A particle in a convex octagon

The vertices are A(5, 0), B(7, 1), C(7, 3), D(6, 5), E(4, 6), F(2, 6), G(0, 2) and H(0, 1). Bound the lowest eigenvalue λ of the continuum −∇² with hard walls.

Bounds are rounded outwards (lower ones down, upper ones up), and mean energies are rounded up. Gaps and errors come from the printed bounds.

Each side has a linear function d that vanishes on it, and a point's distance from it is d/|∇d|.

side | function | length | value at (4, 3) | length/distance
AB | d₁ = 2y + 5 − x | √5 | 7 | 5/7
BC | d₂ = 7 − x | 2 | 3 | 2/3
CD | d₃ = 17 − 2x − y | √5 | 6 | 5/6
DE | d₄ = 16 − x − 2y | √5 | 6 | 5/6
EF | d₅ = 6 − y | 2 | 3 | 2/3
FG | d₆ = 2x + 2 − y | 2√5 | 7 | 10/7
GH | d₇ = x | 1 | 4 | 1/4
HA | d₈ = x + 5y − 5 | √26 | 14 | 13/7

The area is S = 31.5, the perimeter P = 21.279, and the last column adds up to Q = 7.2500. As 11d₄ + 3d₆ + 5d₈ = 157, the inradius is R ≤ 157/(11√5 + 3√5 + 5√26) ≤ 2.765. With j = 2.4048255… the first zero of J₀, the classical inequalities for convex regions give:

name | inequality | bound
Hersch | λ ≥ (π/2R)² | 0.3227
Makai | λ ≥ (πP/4S)² | 0.2814
Faber–Krahn | λ ≥ πj²/S | 0.5767
Pólya–Szegő | λ ≤ j²Q/2S | 0.6656
Pólya | λ ≤ (πP/2S)² | 1.126

Next, |∇ψ|² = (1/10)(∂xψ + 3∂yψ)² + (1/10)(3∂xψ − ∂yψ)². The longest chords in these directions are (29/16)×(1, 3) (between E and (35/16, 9/16)) and (15/7)×(3, −1) (between B and (4/7, 22/7)). On a chord t×v, the squared derivative along v costs at least π²/t², so λ ≥ π²(128/4205 + 49/2250) ≥ 0.5153.

Barta's bound is the infimum of −∇²φ/φ for a positive φ. With φ = d₁^0.1 d₂^0.9 d₃^0.1 d₄^0.5 d₅^0.5 d₆^0.6 d₇^0.4 d₈^0.9 that ratio is

0.45/d₁² + 0.09/d₂² + 0.45/d₃² + 1.25/d₄² + 0.25/d₅² + 1.2/d₆² + 0.24/d₇² + 2.34/d₈² − 0.18/(d₁d₂) + 0.3/(d₁d₄) + 0.2/(d₁d₅) + 0.48/(d₁d₆) + 0.08/(d₁d₇) − 1.62/(d₁d₈) − 0.36/(d₂d₃) − 0.9/(d₂d₄) + 2.16/(d₂d₆) + 0.72/(d₂d₇) + 1.62/(d₂d₈) − 0.4/(d₃d₄) − 0.1/(d₃d₅) + 0.36/(d₃d₆) + 0.16/(d₃d₇) + 1.26/(d₃d₈) − 1/(d₄d₅) + 0.4/(d₄d₇) + 9.9/(d₄d₈) − 0.6/(d₅d₆) + 4.5/(d₅d₈) − 0.96/(d₆d₇) + 3.24/(d₆d₈) − 0.72/(d₇d₈).

Exact Bernstein coefficients on 16 triangles show it to be at least 0.427. At (4.3, 3.6), where d = (7.9, 2.7, 4.8, 4.5, 2.4, 7, 4.3, 17.3), it is 0.4279. This bound is below Faber–Krahn's.

Crouzeix–Raviart elements prove λ₂ ≥ 1.40, so Temple's bound is mean − variance/(1.40 − mean). The trial states are d₁d₂d₃d₄d₅d₆d₇d₈ times a polynomial. The mean energy and variance below belong to the polynomial that is best for Temple, and Rayleigh's upper bound has its own.

degree | terms | mean | variance | Temple | Rayleigh | gap/Rayleigh | time
0 | 1 | 0.7626 | 0.26335 | 0.3494 | 0.7626 | 54% | 7 ms
1 | 3 | 0.7312 | 0.2357 | 0.3787 | 0.6989 | 46% | 10 ms
2 | 6 | 0.71693 | 0.2107 | 0.4084 | 0.6531 | 37% | 10 ms
4 | 15 | 0.7225 | 0.1787 | 0.4587 | 0.6270 | 27% | 20 ms
6 | 28 | 0.7202 | 0.1578 | 0.4880 | 0.6187 | 21% | 30 ms
8 | 45 | 0.7124 | 0.1398 | 0.5090 | 0.6161 | 17% | 40 ms

Lehmann–Goerisch with 1161 quintic finite-element functions gives 0.6143287 ≤ λ ≤ 0.6143290. Measured from the latter, Temple's error at degree 8 is about 59 times Rayleigh's. At G, with 153.4°, ψ grows as r^1.17, but these polynomials as r².